6 to 36 fermions held together by a power-law potential in two dimensions

N identical fermions move in the two-dimensional continuum at zero total momentum, with H = Σpᵢ²/2m + Σv(rᵢⱼ) over all pairs and v(r) = √r. Units are ħ = m = 1. They have two spin states. Bound the bottom E of the spectrum when these hold 3 + 3, 10 + 10 or 18 + 18 particles.

Bounds are rounded outwards (lower ones down, upper ones up), with each boson energy in the summary rounded up. Gaps come from the printed numbers.

Pairs. At zero total momentum H is the sum over pairs of ap² + v with a = 2/N (Hall–Post), so an even pair is above that operator's lowest even level, and an odd pair above its lowest odd one. Even pairs outnumber odd ones by at most Σ(column − row) over the Young diagram whose columns are the spin populations.
Stars. H is also half the sum, over each choice of a central particle, of the others moving independently around it in ap² + v with a = 1/(N − 1) (Lévy-Leblond). They must fill its levels by Pauli's rule. Let Fₙ be the sum of the lowest n states; labels such as 1p count the levels within a partial wave. A spin state with n particles then contributes [(N − n)Fₙ + nFₙ₋₁]/2.
Upper bounds come from determinants of oscillator orbitals, the lowest being exp(−r²/2s), filled in the order x, y, xx, xy, …. With Q quanta, their internal kinetic energy is (Q + (N − 1))/2s, and their potential energy is a sum of Talmi integrals Iₖ, the means of v in the densities r²ᵏ exp(−r²/2s). As v is concave in r², any tangent α + λr² lies above it, and that solvable problem bounds E from the same side (envelope theory).

N = 3 + 3. At a = 1/3 the even and odd levels are at least 1.216 and 1.674. The diagram gives −3, so at least 9 of the 15 pairs are odd, and E ≥ 6 × 1.216 + 9 × 1.674 ≥ 22.36. At a = 1/5 the lowest states are at or above 1.098 (1s) and 1.512 (1p ×2), so E ≥ 3 F₃ + 3 F₂ = 3 × 4.122 + 3 × 2.610 ≥ 20.19. The determinant has Q = 4 and ⟨H⟩ = 4.5/s + 5I₀ + 8I₁ + 2I₂. At s = 0.95, I₀, I₁, … ≈ 1.0642, 1.3302, 1.4965, so ⟨H⟩ ≈ 4.74 + 18.96 and E ≤ 23.70. The tangent at r = 1.79 has α ≈ 1.0034 and λ ≈ 0.10439, so E ≤ 15α + 9√(12λ) ≤ 25.13.

N = 10 + 10. At a = 1/10 the even and odd levels are at least 0.956 and 1.316. The diagram gives −80, so at least 135 of the 190 pairs are odd, and E ≥ 55 × 0.956 + 135 × 1.316 ≥ 230.2. At a = 1/19 the lowest states are at or above 0.841 (1s), 1.157 (1p ×2), 1.322 (2s), 1.381 (1d ×2), 1.502 (2p ×2) and 1.560 (1f ×2), so E ≥ 10 F₁₀ + 10 F₉ = 10 × 13.363 + 10 × 11.803 ≥ 251.6. The determinant has Q = 40 and ⟨H⟩ ≈ 29.5/s + 277.704 s^(1/4). At s = 0.504, ⟨H⟩ ≈ 58.53 + 233.99 and E ≤ 292.6. The tangent at r = 1.72 has α ≈ 0.98362 and λ ≈ 0.11083, so E ≤ 190α + 59√(40λ) ≤ 311.2.

N = 18 + 18. At a = 1/18 the even and odd levels are at least 0.850 and 1.170. The diagram gives −288, so at least 459 of the 630 pairs are odd, and E ≥ 171 × 0.850 + 459 × 1.170 ≥ 682.3. At a = 1/35 the lowest states are at or above 0.744 (1s), 1.024 (1p ×2), 1.170 (2s), 1.222 (1d ×2), 1.329 (2p ×2), 1.380 (1f ×2), 1.438 (3s), 1.469 (2d ×2), 1.516 (1g ×2), 1.557 (3p ×2) and 1.592 (2f ×2), so E ≥ 18 F₁₈ + 18 F₁₇ = 18 × 23.938 + 18 × 22.346 ≥ 833.1. The determinant has Q = 110 and ⟨H⟩ ≈ 72.5/s + 986.5 s^(1/4). At s = 0.376, ⟨H⟩ ≈ 192.8 + 772.5 and E ≤ 965.3. The tangent at r = 1.71 has α ≈ 0.9808 and λ ≈ 0.1118, so E ≤ 630α + 145√(72λ) ≤ 1029.3.

Summary. The first bound puts every pair in the even level. The gap is between the best lower bound and the upper one, relative to the trial state's kinetic energy.
N | no Pauli rule | parity | stars | upper bound | gap
3 + 3 | 18.24 | 22.36 | 20.19 | 23.70 | 28% (parity)
10 + 10 | 181.6 | 230.2 | 251.6 | 292.6 | 70% (stars)
18 + 18 | 535.5 | 682.3 | 833.1 | 965.3 | 69% (stars)
Subtracting the energy of a Gaussian state of as many bosons proves that antisymmetry costs at least 22.36 − 18.36 = 4.00 for N = 6, 251.6 − 182.8 = 68.8 for N = 20 and 833.1 − 538.9 = 294.2 for N = 36.